Stability against breakup of α μ⁺ π⁻ π⁻

Four point charges move in continuous three-dimensional space, with H = Σ pᵢ²/2mᵢ + Σᵢ<ⱼ qᵢqⱼ/rᵢⱼ and ħ = 1. Particles 1 to 4 are α, π⁻, π⁻, μ⁺, with charges +2, −1, −1, +1 and masses 35.28, 1.321, 1.321, 1 in muon masses, so that energies are in muonic hartree. Only Coulomb forces act, and nothing decays. E is the bottom of the spectrum, at zero total momentum, with identical particles symmetric in space. Labels such as 12 name groups of particles. Is there a bound state, and by how much?

All bounds are rounded outwards (lower ones down, upper ones up). Percentages come from the printed numbers and, except the first trial function's, are rounded down.

By the HVZ theorem the continuum starts at the lowest breakup into two fragments. A trial energy proves binding only against lower bounds on those. A fragment with no attraction counts as 0, and a pair with attraction −g/r and ν = 1/mᵢ + 1/mⱼ has −g²/(2ν). Triples are bounded below by a verified local energy (Barta) or by their pairs. Upper bounds come from Gaussians or from their own breakups. Rounded outwards:
12 (α π⁻), 13: g = 2, ν = 1/35.28 + 1/1.321, energy [−2.546646, −2.546645]
24 (π⁻ μ⁺), 34: g = 1, ν = 1/1.321 + 1, energy [−0.284576, −0.284575]
123 (α π⁻ π⁻): [−3.700240, −3.690837], at least 44% below its pair 12
124 (α π⁻ μ⁺), 134: [−2.550120, −2.546645], not shown to be below its pair 12
234 (π⁻ π⁻ μ⁺): [−0.301000, −0.299122], at least 5.1% below its pair 24

The breakups, up to symmetry, are:
fragments | their charges | energy
123 + 4 | 0, +1 | [−3.700240, −3.690837]
12 + 34 | +1, 0 | [−2.831222, −2.831220]
124 + 3 | +2, −1 | [−2.550120, −2.546645]
234 + 1 | −1, +2 | [−0.301000, −0.299122]
14 + 23 | +3, −2 | 0
The lowest is 123 + 4.

A first trial function is exp(−Σ aᵢⱼrᵢⱼ²), with a₁₂ = a₁₃ = 1.2, a₂₄ = a₃₄ = 6.2×10⁻⁴ and the rest zero. Its kinetic energy is (3/2)Σaν ≈ (3/2)(2 × 1.2 × 0.7853 + 2 × 6.2×10⁻⁴ × 1.757) ≈ 2.83. Each ⟨1/r⟩ is √(8/(πΩ)), where Ω is the pair's resistance in a network of conductances aᵢⱼ: Ω₁₂ = Ω₁₃ = 0.8331, Ω₁₄ = 806.9, Ω₂₃ = 1.666, Ω₂₄ = Ω₃₄ = 806.9. The potential energy is −4 × 1.748 + 2 × 0.05618 + 1.236 − 2 × 0.05618 ≈ −5.76. The total, about −2.93, is 21% short of −3.700240.

Sums of such Gaussians, symmetrized and with every aᵢⱼ locally optimized as a random search adds terms, under a growing cap on their widths, give in ball arithmetic the upper bounds U. Margins are relative, and rounded down.
Gaussians | U | margin below −3.700240 | below −3.690837 (no proof) | seconds
1 | −3.2658 | −11.8% | −11.6% | 0.08
3 | −3.6401 | −1.63% | −1.38% | 0.3
8 | −3.6858 | −0.391% | −0.137% | 0.7
20 | −3.690403 | −0.266% | −0.0118% | 1.8
60 | −3.690613 | −0.261% | −0.00607% | 4.7
200 | −3.690810 | −0.255% | −7.32×10⁻⁴% | 20

The best U stays 2.7×10⁻⁵ above the fragments' upper bound, with ⟨r₂₄⟩ = 200 in the last trial state. So no binding is found, though these bounds don't exclude it. A separate splitting of H into triples gives E ≥ −3.724, so the binding energy is at most 0.0332.